The best order of 5 unequal screened charges in a linear harmonic trap

5 classical particles move on the x axis: 1 of kind A (charge q = 3, trap energy 1.5x²), 2 of kind B (charge q = 4, trap energy 2x²) and 2 of kind C (charge q = 9, trap energy 4.5x²). A pair at distance r adds qq′ exp(−r)/r. Find the order in the ground state, and enclose its energy E₀.

Bounds, including the cost of other orders, are rounded outwards (lower ones down, upper ones up), and the closest rival's energy down and its slack up. Percentages come from the printed bounds.

Clusters first. Write each trap energy as kx²/2. The k total 29, so Lagrange's identity bounds the trap energy below by Σ_pairs kk′r²/58, and each pair can be minimized alone.
pair | number | energy | best r | minimum
AB | 2 | (6/29)r² + 12 exp(−r)/r | 2.183 | 1.6055
AC | 2 | (27/58)r² + 27 exp(−r)/r | 2.183 | 3.6124
BB | 1 | (8/29)r² + 16 exp(−r)/r | 2.183 | 2.1407
BC | 4 | (18/29)r² + 36 exp(−r)/r | 2.183 | 4.8165
CC | 1 | (81/58)r² + 81 exp(−r)/r | 2.183 | 10.8371
So E₀ ≥ 42.67. The sum of a triple's three such pair energies has the minimum (certified as below) ABB 6.888 (×1), ACB 11.926 (×4), ACC 21.857 (×1), BCB 14.227 (×2), BCC 25.395 (×2). Each pair lies in 3 triples, and dividing the total by 3 gives E₀ ≥ 51.89. The 5 clusters of 4, divided by 3, give 60.39.

In a fixed order each pair energy is convex in x′ − x, so it lies above its tangent at trial positions, a constant force qq′ e⁻ʳ(1 + r)/r². The particles then decouple. With G the net force on one from the others, minimizing kx²/2 − Gx gives E ≥ E_trial − Σ (kx − G)²/(2k) for that whole order. Take ABCCB at −2.88, −1.78, −0.47, 1.08, 2.56. For each later particle, a row gives the distance, the pair energy and the force on that particle.
A₁ | 1.1, 3.6313, 6.933 | 2.41, 1.0062, 1.424 | 3.96, 0.13, 0.163 | 5.44, 0.0096, 0.011
B₂ | 1.31, 7.4149, 13.075 | 2.86, 0.7209, 0.973 | 4.34, 0.0481, 0.059
C₃ | 1.55, 11.0917, 18.248 | 3.03, 0.574, 0.764
C₄ | 1.48, 5.5371, 9.278
particle | G | kx | slack
A₁ | −8.531 | −8.64 | 0.0020
B₂ | −7.174 | −7.12 | 0.00036
C₃ | −4.513 | −4.23 | 0.0044
C₄ | 10.106 | 9.72 | 0.0083
B₅ | 10.112 | 10.24 | 0.0020
The rows' pair energies sum to 4.7771 + 8.1839 + 11.6657 + 5.5371, and the trap adds 38.1285. The minimum for ABCCB is therefore in [68.275, 68.293].

trial for ABCCB | lower | upper | gap/E₀
equal spacing 1.4 from −3.1, matched to the equilibrium | 57 | 70 | 19%
equilibrium rounded to 0.1 | 67.97 | 68.35 | 0.56%
equilibrium rounded to 0.01 | 68.275 | 68.293 | 0.026%
equilibrium rounded to 0.001 | 68.29047 | 68.29073 | 0.00038%
Measured from the final upper bound, the cluster bounds leave 38%, 24% and 12%.

The closest rival, ACCBB, taken at −2.72, −1.28, 0.29, 1.57, 2.7, has the unbalanced forces −0.015, 0.279, −0.278, 0.062, −0.057, so it can't go below its energy less its slack, 68.659 − 0.010 = 68.649. Certifying all 16 orders (up to reflection) at their equilibria, in interval arithmetic, took 0.03 s.
rank | order | spacings | E, at least
1 | ABCCB | 1.09, 1.31, 1.56, 1.47 | 68.29071
2 | ACCBB | 1.44, 1.56, 1.28, 1.13 | 68.658
3 | BACCB | 1.04, 1.21, 1.55, 1.47 | 68.887
4 | ACBCB | 1.43, 1.23, 1.23, 1.46 | 69.78
5 | BCACB | 1.46, 1.14, 1.14, 1.46 | 70.13
6 | ABCBC | 1.09, 1.30, 1.22, 1.28 | 71.49
7 | ABBCC | 1.07, 0.99, 1.22, 1.62 | 71.58
8 | BACBC | 1.03, 1.20, 1.22, 1.28 | 72.09
9 | BBCAC | 1.12, 1.27, 1.14, 1.19 | 72.13
10 | BABCC | 1.01, 0.90, 1.22, 1.62 | 72.27
11 | BBACC | 1.10, 0.88, 1.12, 1.62 | 72.48
12 | ACBBC | 1.43, 1.21, 0.92, 1.26 | 73.34
13 | BCBAC | 1.46, 1.20, 0.84, 1.17 | 73.68
14 | BCABC | 1.45, 1.11, 0.84, 1.26 | 73.75
15 | CABBC | 1.16, 0.83, 0.90, 1.25 | 77.35
16 | CBABC | 1.25, 0.82, 0.82, 1.25 | 77.52
The first equilibrium's energy is at most 68.29072. So 68.29071 ≤ E₀ ≤ 68.29072, and the ground state is ABCCB. Any inequivalent order costs at least 0.36 more, about 0.53% of E₀.